The ground-state spin of spins 2 on a singly bridged pair of tetrahedra

All 8 sites have spin s = 2. H = Σ J Sᵢ·Sⱼ over 13 bonds:
J = 3 on 4–5
J = 1 on 1–2, 1–3, 1–4, 2–3, 2–4, 3–4, 5–6, 5–7, 5–8, 6–7, 6–8, 7–8
Without diagonalizing, which total spin from 0 to 16 has the least energy E(S)? M is the total Sᶻ.

Bounds are rounded outwards (lower ones down, upper ones up). Differences and the percentage come from the printed bounds.

Lieb–Mattis fails on the loop 1–2–3–1, with its 3 antiferromagnetic bonds. A best collinear state turns 2, 3, 5, 6 down and frustrates 1–4, 2–3, 5–6, 7–8, for an energy −60 + 2×16 = −28 and |M| = 0.

S(A) sums the spins on the sites A, and a ⊗ b → c gives the sizes of two spins and of their sum. In a coupled state Sᵢ acts as gᵢS(A) (projection theorem), with g = 1 at first. Joining A to B adds the energy K times the product S(A)·S(B), where K = Σ J gᵢgⱼ over the bonds between them:
  S₁ with S₂, 2 ⊗ 2 → 1: product (2 − 6 − 6)/2 = −5, K = 1, energy −5; g scales by 1/2 and 1/2.
  S₆ with S₇, 2 ⊗ 2 → 1: product (2 − 6 − 6)/2 = −5, K = 1, energy −5; g scales by 1/2 and 1/2.
  S(1,2) with S₃, 1 ⊗ 2 → 1: product (2 − 2 − 6)/2 = −3, K = 2×1×(1/2) = 1, energy −3; g scales by (2 − 3)/2 = −1/2 and 3/2.
  S(6,7) with S₈, 1 ⊗ 2 → 1: product (2 − 2 − 6)/2 = −3, K = 2×1×(1/2) = 1, energy −3; g scales by (2 − 3)/2 = −1/2 and 3/2.
  S(1,2,3) with S₅, 1 ⊗ 2 → 3: product (12 − 2 − 6)/2 = 2, K = 0, energy 0; g scales by (2 + 2)/12 = 1/3 and 2/3.
  S(1,2,3,5) with S₄, 3 ⊗ 2 → 1: product (2 − 12 − 6)/2 = −8, K = 2×1×(−1/12) + 1×(1/2) + 3×(2/3) = 7/3, energy −56/3; g scales by (12 − 8)/2 = 2 and −1.
  S(1…5) with S(6,7,8), 1 ⊗ 1 → 0: product (0 − 2 − 2)/2 = −2, K = 2×1×(−1/4)×(4/3) + 1×(4/3)×(3/2) = 4/3, energy −8/3.
So min E ≤ −2×5 − 2×3 − 56/3 − 8/3 = −112/3, with S = 0. A matrix-product state certifies E(0) ≤ −37.42. Any sector with a lower bound above that is out.

Split H − 2M into solvable pieces, whose minima add up to a lower bound. M′ is a piece's own M:
  3 S₄·S₅ is least at 2 ⊗ 2 → 0: 3×(−6) = −18
  0.5 S(1,2,3,4)² − 2M′ is least at spin 1: 0.5×2 − 2×1 = −1; likewise S(5,6,7,8)²
The pieces' fields total 2 on every site. Subtract the squares' s(s+1) terms, 24. The sum is −18 − 2×1 − 24 = −44, so at M = S, E(S) ≥ −44 + 2S. That reaches −37.42 at S ≈ 3.29, and excludes S ≥ 4.

A moment bound minimizes ⟨H⟩ requiring only ⟨O†O⟩ ≥ 0 for spin polynomials O of a given degree (at degree 3, scalars and vectors on connected sites), and that S² acts as S(S+1) in the moments used. Optimality adds two facts about a sector's lowest state: ⟨[H, Sᵢ·Sⱼ×Sₖ]⟩ = 0, and ⟨[O, [H, O]]⟩ ≥ 0 for O = Σ c Sᵢ·Sⱼ. Certified bounds on E(S) (costs are for S = 0), with a dash where one wasn't run:
S | multiplets | degree 1 (5 moments, <0.1 s) ≥ | degree 2 (37, <0.1 s) ≥ | + optimality (37, 0.1 s) ≥ | + degree 3 (111, 0.5 s) ≥ | trial ≤
0 | 1085 | −42.001 | −37.545 | −37.545 | −37.529 | −37.420
1 | 3080 | −41.501 | −37.046 | −37.046 | −37.009 | −36.997
2 | 4600 | −40.501 | −36.048 | – | – | –
3 | 5460 | −39.001 | −34.537 | – | – | –
The spins not listed are already excluded.

Degree 1 removes none; degree 2 removes S = 1, 2 and 3. E(0) is enclosed to 0.109 (0.29% of 37.42). So the ground state has S = 0, as the collinear state suggests. The lowest level of another spin lies between −37.009 + 37.42 = 0.411 and −36.997 + 37.529 = 0.532 higher.

Uncertified, symmetrized ⟨Sᵢ·Sⱼ⟩ at S = 0 in the last relaxation (trial state in brackets), for one bond of each symmetry class: −2.47 (−2.67) on 1–2, −1.08 (−0.82) on 1–4, −5.39 (−5.49) on 4–5.